A particle in a convex heptagon

The vertices are A(0, 0), B(4, 0), C(7, 1), D(7, 2), E(5, 4), F(2, 4) and G(0, 3). Bound the lowest eigenvalue λ of the continuum −∇² with hard walls.

Bounds are rounded outwards (lower ones down, upper ones up), and mean energies are rounded up. Gaps and errors come from the printed bounds.

Each side has a linear function d that vanishes on it, and a point's distance from it is d/|∇d|.

side | function | length | value at (3, 2) | length/distance
AB | d₁ = y | 4 | 2 | 2
BC | d₂ = 3y + 4 − x | √10 | 7 | 10/7
CD | d₃ = 7 − x | 1 | 4 | 1/4
DE | d₄ = 9 − x − y | 2√2 | 4 | 1
EF | d₅ = 4 − y | 3 | 2 | 3/2
FG | d₆ = x + 6 − 2y | √5 | 5 | 1
GA | d₇ = x | 3 | 3 | 1

The area is S = 23.5, the perimeter P = 19.227, and the last column adds up to Q = 8.1786. As d₁ + d₅ = 4, the inradius is R ≤ 4/(1 + 1) ≤ 2.000. With j = 2.4048255… the first zero of J₀, the classical inequalities for convex regions give:

name | inequality | bound
Hersch | λ ≥ (π/2R)² | 0.6168
Makai | λ ≥ (πP/4S)² | 0.4129
Faber–Krahn | λ ≥ πj²/S | 0.7731
Pólya–Szegő | λ ≤ j²Q/2S | 1.007
Pólya | λ ≤ (πP/2S)² | 1.652

Next, |∇ψ|² = (∂yψ)² + (∂xψ)². The longest chords in these directions are 4×(0, 1) (between F and (2, 0)) and 7×(1, 0) (between D and (0, 2)). On a chord t×v, the squared derivative along v costs at least π²/t², so λ ≥ π²(1/16 + 1/49) ≥ 0.8182.

Barta's bound is the infimum of −∇²φ/φ for a positive φ. With φ = d₁^0.9 d₂^0.1 d₃^0.9 d₄^0.1 d₅^0.9 d₆^0.1 d₇^0.9 that ratio is

0.09/d₁² + 0.9/d₂² + 0.09/d₃² + 0.18/d₄² + 0.09/d₅² + 0.45/d₆² + 0.09/d₇² − 0.54/(d₁d₂) + 0.18/(d₁d₄) + 1.62/(d₁d₅) + 0.36/(d₁d₆) − 0.18/(d₂d₃) + 0.04/(d₂d₄) + 0.54/(d₂d₅) + 0.14/(d₂d₆) + 0.18/(d₂d₇) − 0.18/(d₃d₄) + 0.18/(d₃d₆) + 1.62/(d₃d₇) − 0.18/(d₄d₅) − 0.02/(d₄d₆) + 0.18/(d₄d₇) − 0.36/(d₅d₆) − 0.18/(d₆d₇).

Exact Bernstein coefficients on 14 triangles show it to be at least 0.65. At (3.4, 2.1), where d = (2.1, 6.9, 3.6, 3.5, 1.9, 5.2, 3.4), it is 0.6517. This bound is below Faber–Krahn's.

Crouzeix–Raviart elements prove λ₂ ≥ 1.70, so Temple's bound is mean − variance/(1.70 − mean). The trial states are d₁d₂d₃d₄d₅d₆d₇ times a polynomial. The mean energy and variance below belong to the polynomial that is best for Temple, and Rayleigh's upper bound has its own.

degree | terms | mean | variance | Temple | Rayleigh | gap/Rayleigh | time
0 | 1 | 1.040 | 0.742 | no bound | 1.040 | – | 7 ms
1 | 3 | 1.0115 | 0.714 | no bound | 0.9910 | – | 10 ms
2 | 6 | 0.9841 | 0.59394 | 0.1544 | 0.9387 | 84% | 10 ms
4 | 15 | 0.98551 | 0.44292 | 0.3655 | 0.9216 | 60% | 20 ms
6 | 28 | 0.9843 | 0.3465 | 0.5001 | 0.9173 | 45% | 30 ms
8 | 45 | 0.98504 | 0.2966 | 0.5701 | 0.9157 | 38% | 50 ms

Lehmann–Goerisch with 856 quintic finite-element functions gives 0.9142165 ≤ λ ≤ 0.9142178. Measured from the latter, Temple's error at degree 8 is about 230 times Rayleigh's. At B, with 161.6°, ψ grows as r^1.11, but these polynomials as r².